8 to 139 fermions held together by gravity

N identical fermions move in the three-dimensional continuum at zero total momentum, with H = Σpᵢ²/2m + Σv(rᵢⱼ) over all pairs and v(r) = −1/r. Units are ħ = m = 1. They have four spin states. Bound the bottom E of the spectrum when these hold 2 + 2 + 2 + 2, 4 + 4 + 4 + 3, 7 + 7 + 7 + 6 or 35 + 35 + 35 + 34 particles.

Bounds are rounded outwards (lower ones down, upper ones up), with each boson energy in the summary rounded up. Gaps come from the printed numbers.

Pairs. At zero total momentum H is the sum over pairs of ap² + v with a = 2/N (Hall–Post), so an even pair is above that operator's lowest even level, and an odd pair above its lowest odd one (0 if there is none). Even pairs outnumber odd ones by at most Σ(column − row) over the Young diagram whose columns are the spin populations.
Stars. H is also half the sum, over each choice of a central particle, of the others moving independently around it in ap² + v with a = 1/(N − 1) (Lévy-Leblond). They must fill its levels by Pauli's rule. Let Fₙ be the sum of the lowest n states; labels such as 1p count the levels within a partial wave. A spin state with n particles then contributes [(N − n)Fₙ + nFₙ₋₁]/2.
Upper bounds come from determinants of oscillator orbitals, the lowest being exp(−r²/2s), filled in the order x, y, z, xx, xy, xz, yy, …. With Q quanta, their internal kinetic energy is (Q + (3/2)(N − 1))/2s, and their potential energy is a sum of Talmi integrals Iₖ, the means of v in the densities r²ᵏ exp(−r²/2s). As v is concave in r², any tangent α + λr² lies above it, and that solvable problem bounds E from the same side (envelope theory).

N = 2 + 2 + 2 + 2. At a = 1/4 the even and odd levels are −1 and −1/4. The diagram gives 8, so at least 10 of the 28 pairs are odd, and E ≥ 18 × (−1) + 10 × (−1/4) ≥ −20.50. At a = 1/7 the lowest states are at or above −7/4 (1s) and −7/16 (2s), so E ≥ 12 F₂ + 4 F₁ = 12 × (−35/16) + 4 × (−7/4) ≥ −33.25. The determinant has Q = 4 and ⟨H⟩ = 7.25/s + (33/2)I₀ + 7I₁ + (9/2)I₂. At s = 0.595, I₀, I₁, … ≈ −1.0344, −0.68959, −0.55167, so ⟨H⟩ ≈ 12.185 − 24.377 and E ≤ −12.19. The tangent at r = 2.14 has α ≈ −0.7009 and λ ≈ 0.05102, so E ≤ 28α + 14.5√(16λ) ≤ −6.52.

N = 4 + 4 + 4 + 3. At a = 2/15 the even and odd levels are −15/8 and −15/32. The diagram gives 0, so on average at least 52.5 of the 105 pairs are odd, and E ≥ 52.5 × (−15/8) + 52.5 × (−15/32) ≥ −123.1. At a = 1/14 the lowest states are at or above −7/2 (1s) and −7/8 (2s, 1p ×3), so E ≥ 16.5 F₄ + 12 F₃ + 1.5 F₂ = 16.5 × (−49/8) + 12 × (−21/4) + 1.5 × (−35/8) ≥ −170.7. The determinant has Q = 11 and ⟨H⟩ = 16/s + (165/4)I₀ + 45I₁ + (75/4)I₂. At s = 0.244, I₀, I₁, … ≈ −1.615, −1.077, −0.8615, so ⟨H⟩ ≈ 65.6 − 131.2 and E ≤ −65.6. The tangent at r = 1.39 has α ≈ −1.079 and λ ≈ 0.1862, so E ≤ 105α + 32√(30λ) ≤ −37.6.

N = 7 + 7 + 7 + 6. At a = 2/27 the even and odd levels are −27/8 and −27/32. The diagram gives −39, so at least 195 of the 351 pairs are odd, and E ≥ 156 × (−27/8) + 195 × (−27/32) ≥ −692. At a = 1/26 the lowest states are at or above −13/2 (1s), −13/8 (2s, 1p ×3) and −13/18 (3s, 2p ×3), so E ≥ 30 F₇ + 21 F₆ + 3 F₅ = 30 × (−130/9) + 21 × (−247/18) + 3 × (−13) ≥ −761. The determinant has Q = 34 and ⟨H⟩ = 36.5/s + (1593/16)I₀ + (1139/8)I₁ + 37I₂ + (365/8)I₃ + (423/16)I₄. At s = 0.139, I₀, I₁, … ≈ −2.140, −1.427, −1.141, −0.9783, −0.8696, so ⟨H⟩ ≈ 263 − 526 and E ≤ −263. The tangent at r = 1.17 has α ≈ −1.282 and λ ≈ 0.3122, so E ≤ 351α + 73√(54λ) ≤ −150.

N = 35 + 35 + 35 + 34. At a = 2/139 the even and odd levels are −139/8 and −139/32. The diagram gives −2139, so at least 5865 of the 9591 pairs are odd, and E ≥ 3726 × (−139/8) + 5865 × (−139/32) ≥ −90216. At a = 1/138 the lowest states are at or above −69/2 (1s), −69/8 (2s, 1p ×3), −23/6 (3s, 2p ×3, 1d ×5), −69/32 (4s, 3p ×3, 2d ×5, 1f ×7) and −69/50 (5s, 4p ×3, 3d ×5), so E ≥ 156 F₃₅ + 105 F₃₄ + 17 F₃₃ = 156 × (−1449/10) + 105 × (−3588/25) + 17 × (−7107/50) ≥ −40091. The determinant has Q = 416 and ⟨H⟩ ≈ 311.5/s − 4203.93/√s. At s = 0.022, ⟨H⟩ ≈ 14159.1 − 28342.9 and E ≤ −14183. The tangent at r = 0.587 has α ≈ −2.55537 and λ ≈ 2.47204, so E ≤ 9591α + 623√(278λ) ≤ −8176.

Summary. The first bound puts every pair in the even level. The gap is between the best lower bound and the upper one, relative to the size of the lower bound.
N | no Pauli rule | parity | stars | upper bound | gap
2 + 2 + 2 + 2 | −28.00 | −20.50 | −33.25 | −12.19 | 41% (parity)
4 + 4 + 4 + 3 | −196.9 | −123.1 | −170.7 | −65.6 | 47% (parity)
7 + 7 + 7 + 6 | −1185 | −692 | −761 | −263 | 62% (parity)
35 + 35 + 35 + 34 | −166644 | −90216 | −40091 | −14183 | 65% (stars)
Subtracting the energy of a Gaussian state of as many bosons proves that antisymmetry costs at least −20.50 + 23.76 = 3.26 for N = 8, −123.1 + 167.1 = 44.0 for N = 15, −692 + 1005 = 313 for N = 27 and −40091 + 141451 = 101360 for N = 139.